⁵⁸Zn in the f7/2–p3/2–f5/2–p1/2 shell model with a contact force

⁵⁸Zn is modelled as ten protons outside an inert ⁴⁸Ca core, in the finite basis of the orbits 0f7/2, 1p3/2, 0f5/2 and 1p1/2 at ε = 0, 3.5, 4.7 and 6 MeV. They interact only through the contact force −C b³ δ(r₁ − r₂), for oscillator orbitals of length b, with C = 60 MeV. Bound the ground-state energy E, the lowest of 17,276 levels.

Bounds are rounded outwards (lower ones down, upper ones up). Gaps come from the printed numbers, and each set of other percentages is rounded to sum to 100%, counting any unlisted rest.

Some diagonal elements of the interaction V, in MeV:
f7/2–f7/2, J = 0, 2, 4, 6: −2.92, −0.69, −0.34, −0.17
f7/2–p3/2, J = 2…5: −0.84, 0, −0.26, 0
f7/2–f5/2, J = 1…6: 0, −0.17, 0, −0.38, 0, −1.02
p3/2–p3/2, J = 0, 2: −2.16, −0.43
p3/2–f5/2, J = 1…4: 0, −0.14, 0, −0.47
f5/2–f5/2, J = 0, 2, 4: −2.19, −0.50, −0.21
Between J = 0 pairs in f7/2, p3/2, f5/2, p1/2, V ≈ [−2.92, −1.16, −2.53, −0.82; −1.16, −2.16, −1.01, −1.53; −2.53, −1.01, −2.19, −0.71; −0.82, −1.53, −0.71, −1.08].

Average over all determinants of (f7/2)⁸ (p3/2)². Pair counts times means of the unrounded V are 28·(−0.417) for f7/2–f7/2, 16·(−0.205) for f7/2–p3/2 and 1·(−0.720) for p3/2–p3/2. With Σε = 7, this centroid gives E ≤ −8.67.

H is the sum over 45 pairs of V + (ε₁ + ε₂)/9, whose lowest eigenvalues are at least −5.731 (J = 0), −1.931 (J = 2), −1.296 (J = 0) and −1.085 (J = 4). So E ≥ 45·(−5.731) ≥ −257.90. By Yang's bound one pair state holds at most 10·12/(2·20) = 3 pairs, so filling the multiplets gives E ≥ 3·(−5.731) + 15·(−1.931) + 3·(−1.296) + 24·(−1.085) ≥ −76.09.

Minimizing ⟨H⟩ over two-body density matrices that obey necessary conditions gives a lower bound. Coupled to good angular momentum, the matrix has 94 entries. D, Q and G require ⟨O†O⟩ ≥ 0 for O = aa, a†a† and a†a, and T1 and T2 require ⟨O†O + OO†⟩ ≥ 0 for a†a†a† and a†a†a, in blocks labelled by the rank of O. Where a row's optimum clearly violates a block not yet imposed, one is named.
conditions | blocks, largest size | E ≥ | gap | violated eigenvalue | time
D | 7, 8 | −257.890 | 4783% | G(1): −5.0 | 30 ms
DQ | 14, 8 | −255.162 | 4729% | G(1): −4.0 | 50 ms
DG | 15, 13 | −14.953 | 23% | Q(0): −0.38 | 0.1 s
DQG | 22, 13 | −14.182 | 8.0% | T1(1/2): −0.031 | 0.1 s
+T1 | 31, 28 | −14.144 | 7.2% | T2(3/2): −0.022 | 0.3 s
+T2 | 41, 89 | −13.847 | 1.4% | – | 3 s
From above, Hartree–Fock (0.1 s) gives −9.353, seniority 0 (22 states, 20 ms) gives −13.679 and diagonalization (17,276 states, 1 s) gives −13.774. So −13.847 ≤ E ≤ −13.774 MeV, with the lower bound from the +T2 row, whose own certificate isn't printed. Gaps to that upper bound are shares of 5.104 MeV, the trial state's gain below the centroid.

In the trial state, the DQG certificate's squares make up its gap of 0.408 MeV (G 57%, Q 41%, D 2%). Of its 8 G blocks, these matter most. Listed, from unrounded values, are the lowest eigenvalue at the DQ optimum, the MeV lost if the block is dropped, its squares' value in the trial state, and the main transitions in its leading square.
block | eigenvalue | loss | value | transitions
(1) | −4.00 | 18 | 0.05 | 74% f7/2→f7/2, 18% f5/2→f7/2
(3) | −4.00 | 1.9 | 0.07 | 72% f7/2→f7/2, 19% p3/2→f7/2
(2) | −4.00 | 0.12 | 0.06 | 34% p3/2→f7/2, 28% p1/2→p3/2, 16% f5/2→f7/2
(4) | −4.00 | 0.033 | 0.02 | 61% f5/2→f7/2, 30% p1/2→f7/2, 4% f7/2→f5/2
(5) | −4.00 | 0.017 | 0.02 | 60% f5/2→f7/2, 28% f7/2→f7/2, 7% p3/2→f7/2

The orbits' occupations (uncertified), and the number of pairs in the fullest J = 0 state, with I the total spin:
optimum | f7/2 | p3/2 | f5/2 | p1/2 | pairs | ⟨I²⟩
DQ | 4.00 | 2.00 | 3.00 | 1.00 | 45.00 | −780.0
DQG | 7.36 | 1.28 | 1.21 | 0.15 | 1.83 | 0.0
+T1 | 7.34 | 1.29 | 1.23 | 0.15 | 1.86 | 0.0
+T2 | 7.40 | 1.20 | 1.26 | 0.14 | 1.81 | 0.2
Hartree–Fock | 8.00 | 1.95 | 0.003 | 0.04 | 1.00 | 3.2
seniority 0 | 7.38 | 1.15 | 1.33 | 0.14 | 1.85 | 0
diagonalization | 7.40 | 1.16 | 1.29 | 0.14 | 1.82 | 0

Neighbouring nuclei, with the same H, have these two lower bounds and upper bound:
nucleus | DQG | +T2 | E ≤
⁵⁶Ni | −14.09 | −13.73 | −13.65
⁵⁷Cu | −14.24 | −13.86 | −11.60
⁵⁸Zn | −14.19 | −13.85 | −13.77
⁵⁹Ga | −14.01 | −13.73 | −11.45
⁶⁰Ge | −13.74 | −13.51 | −13.45
Removing a proton from ⁵⁸Zn changes E by −0.09 to 2.25 MeV. E(⁵⁷Cu) + E(⁵⁹Ga) − 2E(⁵⁸Zn) is between −0.05 and 4.65, which leaves its sign open.